A two-dimensional donor with Rashba coupling, in an in-plane Zeeman field

In effective atomic units, H = ½p² + 1.5(σ_xp_y − σ_yp_x) − 0.1σ_x − 1/r, with Pauli matrices σ. Enclose E, the lowest level with even parity under x → −x combined with σ_x, in the 2D continuum.

Bounds are rounded outwards (lower ones down, upper ones up), and each ε up to which W ≥ 0 is proved is rounded down. Gaps and percentages come from the printed numbers.

Without the attraction, H₀ has the lowest band ½p² − √((1.5p_y − 0.1)² + (1.5p_x)²). At its minimum the spin lies along the field, and the energy is E₀ = −1.5²/2 − 0.1 = −1.225. Below, a label (m, spin) stands for its normalized projection on the mirror sector, so that m = 0 with ↑ has the spinor (|↑⟩ + |↓⟩)/√2.

Absorbing the coupling into a matrix gauge field costs at most (2.25 + 2.25)/2, so the diamagnetic inequality gives E ≥ −2 − 2.25 − 0.1 = −4.35. Giving 0.285p² to the attraction puts its lowest level in this sector, n = 1/2, at −2/0.57. Then the band of H₀ − 0.285p² starts at −1.5²/0.86 − 0.1 = −584/215. Together, E ≥ −6.226. From above, the trial function e^(−λr) with n, m, spin = 1/2, 0, ↑ has ⟨H⟩ = 0.5λ² − 2λ − 0.1, and λ = 2 gives E ≤ −2.1.

To prove E ≥ ε, show that H − ε has no negative eigenvalue. For a share t of the kinetic energy, write H − ε = [t(p² + λ²)/2 − 1/r] + W. The bracket is diagonal in the Sturmians, which are Coulomb functions with the common exponent λ and ⟨1/r⟩ = 1. Its entries are tλn − 1, with n = radial nodes + |m| + ½, so only the first few are negative. If W ≥ 0, then W ≥ WP(PWP)⁻¹PW for any projector P (Aronszajn), and with P on a few Sturmians that leaves a finite matrix. For one function φ, with w = ⟨s, Wφ⟩ on each Sturmian s, the determinant changes sign, so that one negative eigenvalue is lifted, if ⟨φ, Wφ⟩ + Σw²/(tλn − 1) < 0. Sturmians left out of a table have w = 0.

Take t = 0.46, λ = 3 and ε = −4.26. Then the band of H₀ − 0.23p² starts at −1.5²/1.08 − 0.1 = −131/60. That is at least ε + tλ²/2 = −2.19, so W ≥ 0. For the single Sturmian φ with n, m, spin = 1/2, 0, ↑,
  Wφ = [0.81/r − 0.24 + 1.5(σ_xp_y − σ_yp_x) − 0.1σ_x]φ.
The table has each operator's element between s and φ at λ = 1. By scaling, w is their sum with the weights −0.24/3 = −0.08, 1.5 and −0.1/3 ≈ −0.033333, plus 0.81 for s = φ.
s (n, m, spin) | overlap | σ_xp_y − σ_yp_x | σ_x | w | tλn − 1 | w²/(tλn − 1)
1/2, 0, ↑ | 1/2 | 0 | 1/2 | 0.7533 | −0.31 | −1.831
3/2, 0, ↑ | −1/2 | 0 | −1/2 | 0.05667 | 1.07 | 0.0030
3/2, 1, ↓ | 0 | √2/2 | 0 | 1.061 | 1.07 | 1.052
The last column and ⟨φ, Wφ⟩ = 0.7533 add up to −0.023 < 0. That lifts the bracket's only negative entry, so E ≥ −4.26.

A mixture φ = Σ c·s does better, at t = 0.49, λ = 2.5 and ε = −3.96. Then the band of H₀ − 0.245p² starts at −1.5²/1.02 − 0.1 = −196/85. That covers ε + tλ²/2 = −2.42875. With ⟨X⟩ for ⟨s, Xφ⟩ at λ = 2.5,
  w = ⟨s, Wφ⟩ = 1.275·n·c + 0.835⟨1⟩ + 1.5⟨σ_xp_y − σ_yp_x⟩ − 0.1⟨σ_x⟩.
s (n, m, spin) | c | ⟨1⟩ | ⟨σ_xp_y − σ_yp_x⟩ | ⟨σ_x⟩ | w | tλn − 1 | w²/(tλn − 1)
1/2, 0, ↑ | 20 | 3.800 | −4.950 | 3.800 | 8.118 | −0.3875 | −170.1
3/2, 0, ↑ | 1 | −3.000 | −1.225 | −3.000 | −2.130 | 0.8375 | 5.417
3/2, 1, ↑ | 0 | 0 | 0 | −3.854 | 0.3854 | 0.8375 | 0.18
3/2, 1, ↓ | −7 | −3.854 | 14.85 | 0 | 5.669 | 0.8375 | 38.37
5/2, 0, ↑ | −1 | −1.400 | 4.950 | −1.400 | 3.209 | 2.0625 | 4.993
5/2, 1, ↑ | 0 | 0 | 0 | 1.425 | −0.1425 | 2.0625 | 0.0098
5/2, 1, ↓ | −1 | 1.4249 | 1.2247 | 0 | −0.1607 | 2.0625 | 0.013
7/2, 0, ↑ | 0 | 0.6000 | 1.225 | 0.6000 | 2.279 | 3.2875 | 1.580
7/2, 1, ↑ | 0 | 0 | 0 | 0.5657 | −0.05657 | 3.2875 | 9.7e-4
7/2, 1, ↓ | 0 | 0.5657 | −1.732 | 0 | −2.126 | 3.2875 | 1.375
Here Σ cw = 117.5 and the last column sums to −118.2. Their total is negative, so E ≥ −3.96.

Now P takes all Sturmians with n ≤ N. The upper bound is Rayleigh–Ritz's in the same shells, with its own λ, and both are checked in interval arithmetic.
N | functions | λ | t | lower | upper | gap/binding | seconds, given λ
1/2 | 1 | 2.9 | 0.474 | −4.25 | −2.1 | 0.80 | 0.01
3/2 | 4 | 2.8 | 0.45 | −3.957 | −3.79 | 0.062 | 0.01
5/2 | 9 | 2.8 | 0.45 | −3.9095 | −3.888 | 0.0080 | 0.009
9/2 | 25 | 2.8 | 0.449 | −3.903827 | −3.90359 | 8.8e-5 | 0.01
13/2 | 49 | 2.8 | 0.449 | −3.9037668 | −3.9037645 | 8.6e-7 | 0.02
The binding energy obeys 2.6787645 ≤ E₀ − E ≤ 2.6787668, and relative gaps use its lower end. The earlier lower bounds fall short of the best upper one by 17% (diamagnetic inequality), 87% (shared kinetic energy), 13% (one-function projection) and 2.1% (mixture).

Perturbation theory from −2 adds −0.1 at first order, and −2.25 (|m| = 1) at second order. Its total, −4.350, is below the best lower bound by 17% of the binding energy.

Keeping only the lowest angular momenta, at N = 9/2 and the same λ, with t searched afresh:
max abs(m) | its weight in ψ at N = 13/2 (uncertified) | lower | upper
0 | 0.72696 | −4.19 | −2.0
1 | 0.27295 | −3.90388 | −3.90330
2 | 8.2e-5 | −3.903827 | −3.90359
3 | 1.8e-8 | −3.903827 | −3.90359

At N = 9/2 and λ = 2.8, a small t leaves more Sturmians with tλn < 1, and a large t makes W ≥ 0 fail sooner:
t | 1/(tλ) | W ≥ 0 is proved up to ε = | lower
0.04 | 8.93 | −1.429 | none found
0.1 | 3.57 | −1.742 | −3.9070
0.2 | 1.79 | −2.291 | −3.90442
0.449 | 0.795 | −3.902 | −3.903827
0.72 | 0.496 | −6.941 | −6.95

The best Ritz function's moments (uncertified), with the first trial's in brackets, are ⟨1/r⟩ ≈ 4.43 (4.00), ⟨r⟩ ≈ 0.433 (0.500), ⟨σ_xp_y − σ_yp_x⟩ ≈ −2.15 (0) and ⟨σ_x⟩ ≈ 0.743 (1.00).

Other levels, bounded the same way:
sector | level | lower | upper | level − E ≥ | ≤
odd mirror parity | 1 | −3.7596 | −3.7595 | 0.1441 | 0.1443

The sector's lowest level of H + gσ_x is concave in g, and its slope is the mean ⟨σ_x⟩. So the chords between lower bounds at ±g and E ≤ −3.9037645 enclose that mean.
g | lower at g | lower at −g | mean ≥ | ≤
0.03 | −3.8815595 | −3.9261598 | 0.7401 | 0.7466
0.003 | −3.9015377 | −3.9059980 | 0.7422 | 0.7445
0.0003 | −3.9035439 | −3.9039899 | 0.735 | 0.752